A particle in a polyiamond of 22 triangles

·· ▼A ▲B ·· ·· ·· ··
·· ▲C ▼D ▲E ·· ·· ··
▲F ▼G ▲H ▼I ▲J ·· ··
·· ▲K ▼L ▲M ▼N ▲O ▼P
▲Q ▼R ▲S ▼T ▲U ▼V ··

These equilateral triangles of side 1 are joined along their common edges. Bound the lowest eigenvalue λ₁ of the continuum −∇² with hard walls. Where is the particle?

Bounds are rounded outwards (lower ones down, upper ones up), and the tabulated levels μ are rounded down. Gaps come from the printed bounds.

The area is 11√3/2, so Faber–Krahn gives λ₁ ≥ 1.907. Along the three lattice directions, chord lengths ℓ are at most (5, 4, 3) in I; (4, 4, 3) in H and L; (5, 3, 3) in J and N. Each chord costs at least π²/ℓ², |∇ψ|² is 2/3 of the three squared derivatives' sum, and no triangle, listed or not, has a smaller Σ1/ℓ² than the first, so λ₁ ≥ (2π²/3)(1/25 + 1/16 + 1/9) ≥ 1.405.

Crouzeix–Raviart functions are linear on each triangle and match only at edge midpoints. Their lowest level μ obeys μu = 16u − 4s, where s sums u over the other edges of an edge's two triangles. By Collatz–Wielandt, the largest s/u for any positive u on the 25 inner edges bounds μ from below:

edge | u | s | s/u ≤
AB | 5 | 15 | 3.000
BD | 15 | 5 + 22 + 24 = 51 | 3.400
CD | 22 | 15 + 34 + 24 = 73 | 3.319
CG | 34 | 22 + 29 + 64 = 115 | 3.383
DE | 24 | 15 + 22 + 43 = 80 | 3.334
EI | 43 | 24 + 71 + 50 = 145 | 3.373
FG | 29 | 34 + 64 = 98 | 3.380
GH | 64 | 34 + 29 + 71 + 83 = 217 | 3.391
HI | 71 | 43 + 64 + 83 + 50 = 240 | 3.381
HL | 83 | 64 + 71 + 59 + 87 = 281 | 3.386
IJ | 50 | 43 + 71 + 55 = 169 | 3.380
JN | 55 | 50 + 80 + 57 = 187 | 3.400
KL | 59 | 83 + 30 + 87 = 200 | 3.390
KR | 30 | 59 + 17 + 26 = 102 | 3.400
LM | 87 | 83 + 59 + 80 + 73 = 295 | 3.391
MN | 80 | 55 + 87 + 73 + 57 = 272 | 3.400
MT | 73 | 87 + 80 + 41 + 40 = 248 | 3.398
NO | 57 | 55 + 80 + 26 + 31 = 192 | 3.369
OP | 26 | 57 + 31 = 88 | 3.385
OV | 31 | 57 + 26 + 21 = 104 | 3.355
QR | 17 | 30 + 26 = 56 | 3.295
RS | 26 | 30 + 17 + 41 = 88 | 3.385
ST | 41 | 73 + 26 + 40 = 139 | 3.391
TU | 40 | 73 + 41 + 21 = 135 | 3.375
UV | 21 | 31 + 40 = 71 | 3.381

So μ ≥ 16 − 4×17/5 = 12/5, from BD, JN, KR and MN. Liu's bound 1/λ₁ ≤ 1/μ + (0.1893h)² allows for what such functions miss on triangles of side h. With h = 1 it gives λ₁ ≥ 2.209. From above, take a continuous piecewise linear ψ with these values on the lattice with h = 1/2, where dots lie on the wall:

     ·   ·   ·
       ·   0   ·
         ·   2   ·
       ·   4   5   ·
     ·   5  10   8   ·
   ·   3  10  15  11   ·
 ·   ·   ·  15  19  12   ·   ·   ·
       ·  12  20  19  12   4   ·
     ·   8  15  18  15   8   ·
   ·   3   7  10  10   7   ·
 ·   ·   ·   ·   ·   ·   ·

With Σψ² = 3693 and Σψψ′ = 9107 over neighbouring pairs, λ₁ ≤ 32(11079 − 9107)/(11079 + 9107) ≤ 3.127. On finer meshes, the same two methods give:

h | edges | μ | lower | upper | gap/upper | time
1/2 | 116 | 2.71237 | 2.648 | 3.117 | 15% | 10 ms
1/4 | 496 | 2.806 | 2.788 | 2.945 | 5.3% | 20 ms
1/8 | 2048 | 2.8416 | 2.837 | 2.893 | 1.9% | 30 ms
1/16 | 8320 | 2.855 | 2.853 | 2.875 | 0.77% | 0.4 s (also bounding λ₂ to λ₅)

Given λ₂ ≥ 5.14 from the last mesh, Lehmann–Goerisch with 1537 quartic functions narrows this to 2.864103 ≤ λ₁ ≤ 2.864198.

From the largest down, the probabilities in the best trial state, and in brackets those of the Crouzeix–Raviart eigenvector at h = 1 (both uncertified), are M 19.4% (16.4%), L 14.0% (15.1%), N 11.8% (10.7%), H 10.8% (13.3%), T 8.9% (7.3%), I 7.8% (7.7%), J 4.6% (4.6%), O 3.6% (4.0%), K 3.2% (3.7%), G 2.7% (5.0%), S 2.6% (2.0%), R 2.4% (1.5%) and the other ten together 8.2% (8.7%).